Zero-point isotope shift between ⁸⁵Rb⁸⁰Se and ⁸⁷Rb⁸⁰Se

The ²Π state of ⁸⁵Rb⁸⁰Se, not rotating and with electron spin ignored, is modelled in cm⁻¹ on the whole line by

H = −0.409472 d²/dx² + V, V = 13600y² − 300y³ + 1300y⁴ − 700y⁵, y = 1 − e⁻ˣ < 1.

Here x = 1(r − 3.147) for a bond length r in Å, and the reduced mass 41.1692 u gives the kinetic coefficient K = 0.409472. V was fitted to CCSD(T)/def2-TZVPP energies from 2.88 to 3.56 Å (rms error 0.6 cm⁻¹ about its unrounded minimum) and made to keep a single well outside that range; the rounded numbers define H.

For ⁸⁷Rb⁸⁰Se (reduced mass 41.6331 u) V is the same and K = 0.404909. With E(K) the lowest eigenvalue, bound Δ = E(0.409472) − E(0.404909), and the rms spread of r in ⁸⁵Rb⁸⁰Se. All claims are about this model, not about experiment.

Bounds, including derived ones and any figure marked "at least", are rounded outwards (lower ones down, upper ones up). Percentages of Δ come from the printed bounds, and ⟨V⟩ is the printed upper bound less the kinetic energy.

Sturm's theorem gives V ≥ 13586(y − 2.4×10⁻⁵)² − 0.006, a Morse curve, so at each K used below

E(K) ≥ 0.999976√(13586K) − K/4 − 0.006.

This is 74.4759 for ⁸⁵Rb⁸⁰Se and 74.0603 for ⁸⁷Rb⁸⁰Se. The state exp(−px − be⁻ˣ) has kinetic energy Kp/2. For ⁸⁵Rb⁸⁰Se, p = 181.88 and b = 182.4 give 37.237384 and ⟨V⟩ ≈ 37.311742, so E ≤ 74.549126, with energy variance 0.01770. For ⁸⁷Rb⁸⁰Se, p = 182.88 and b = 183.4 give 37.024879 and ⟨V⟩ ≈ 37.108130, so E ≤ 74.133009, with energy variance 0.01768. From V ≥ 13600y² − 1, the next levels are at least 221.9 and 220.7. Temple's inequality subtracts 0.01770/147.35 and 0.01768/146.57, leaving the lower bounds 74.549005 and 74.132887.

Subtracting gives 0.34 ≤ Δ ≤ 0.49 with the Morse bound. But H is linear in K, so E(K) is concave, and the slope Δ/0.004563 lies between those of chords reaching a distance h further out on either side, to fictitious masses. Errors in E are then multiplied by 0.004563/h, while curvature costs more as h grows. With h = 0.06, the Morse formula gives E(0.469472) ≥ 79.7386 and E(0.344909) ≥ 68.36, so

(79.7386 − 74.549126)/0.06 ≤ Δ/0.004563 ≤ (74.133009 − 68.36)/0.06, or 0.394 ≤ Δ ≤ 0.440.

The table repeats this with three grades of bound on E, each also calculated at the fictitious masses. The last multiplies the trial state by a sextic in y (5 ms per mass), which gives [74.5490883, 74.5490884] and [74.1329706, 74.1329707] for the two real ones.

Δ from | Morse | Temple | Temple, 7 functions
subtraction | [0.34, 0.49] | [0.41599, 0.41624] | [0.4161176, 0.4161178]
h = 0.2 | [0.37, 0.49] | [0.37, 0.49] | [0.37, 0.49]
h = 0.06 | [0.394, 0.440] | [0.400, 0.435] | [0.400, 0.435]
h = 0.02 | [0.392, 0.439] | [0.409, 0.423] | [0.409, 0.423]
h = 0.004 | [0.32, 0.51] | [0.4138, 0.4185] | [0.4139, 0.4184]
h = 0.0008 | [−0.01, 0.84] | [0.4140, 0.4182] | [0.4147, 0.4175]

With the Morse bound, chords at h = 0.06 narrow the width from 36% of Δ to 11%. With Temple's, subtraction (0.060% of Δ) beats the best chords (1.0%, at h = 0.0008). With 7 functions, subtraction (4.8×10⁻⁵% of Δ) beats the best chords (0.67%, at h = 0.0008). The table's best ends give 0.4161176 ≤ Δ ≤ 0.4161178 cm⁻¹. The harmonic rule √13600·(√0.409472 − √0.404909) = 0.416958 is too high by at least 0.00084; less the Morse term 0.004563/4 it is 0.415817, too low by at least 0.00029.

The slope dE/dK is ⟨−d²/dx²⟩. Chords to K = 0.409472 ± 0.0004, with 11 functions, put it between 90.916 and 90.961, so Heisenberg's inequality gives Var x ≥ 1/(4·90.961). In the other direction, the sum rule Σₙ(Eₙ − E₀)|x₀ₙ|² = 0.409472 gives Var x ≤ 0.409472/(E₁ − E₀). From V ≥ 13600y² − 1, E₂ ≥ 369, and Lehmann's method with 10 functions proves E₁ − E₀ ≥ 148.518. Dividing by the scale 1 Å⁻¹, the rms spread of r in ⁸⁵Rb⁸⁰Se lies in [5.2425, 5.2508] pm. A grid solution has 5.2470 pm, with 0.29% of the sum rule beyond n = 1 (both uncertified). The harmonic value 5.23789 pm is too low by at least 0.0046 pm.

Gaps and ratios use the printed bounds unless stated. Intermediate decimals and uncertified values are each rounded from full precision, but the Morse term is subtracted from the harmonic rule as printed.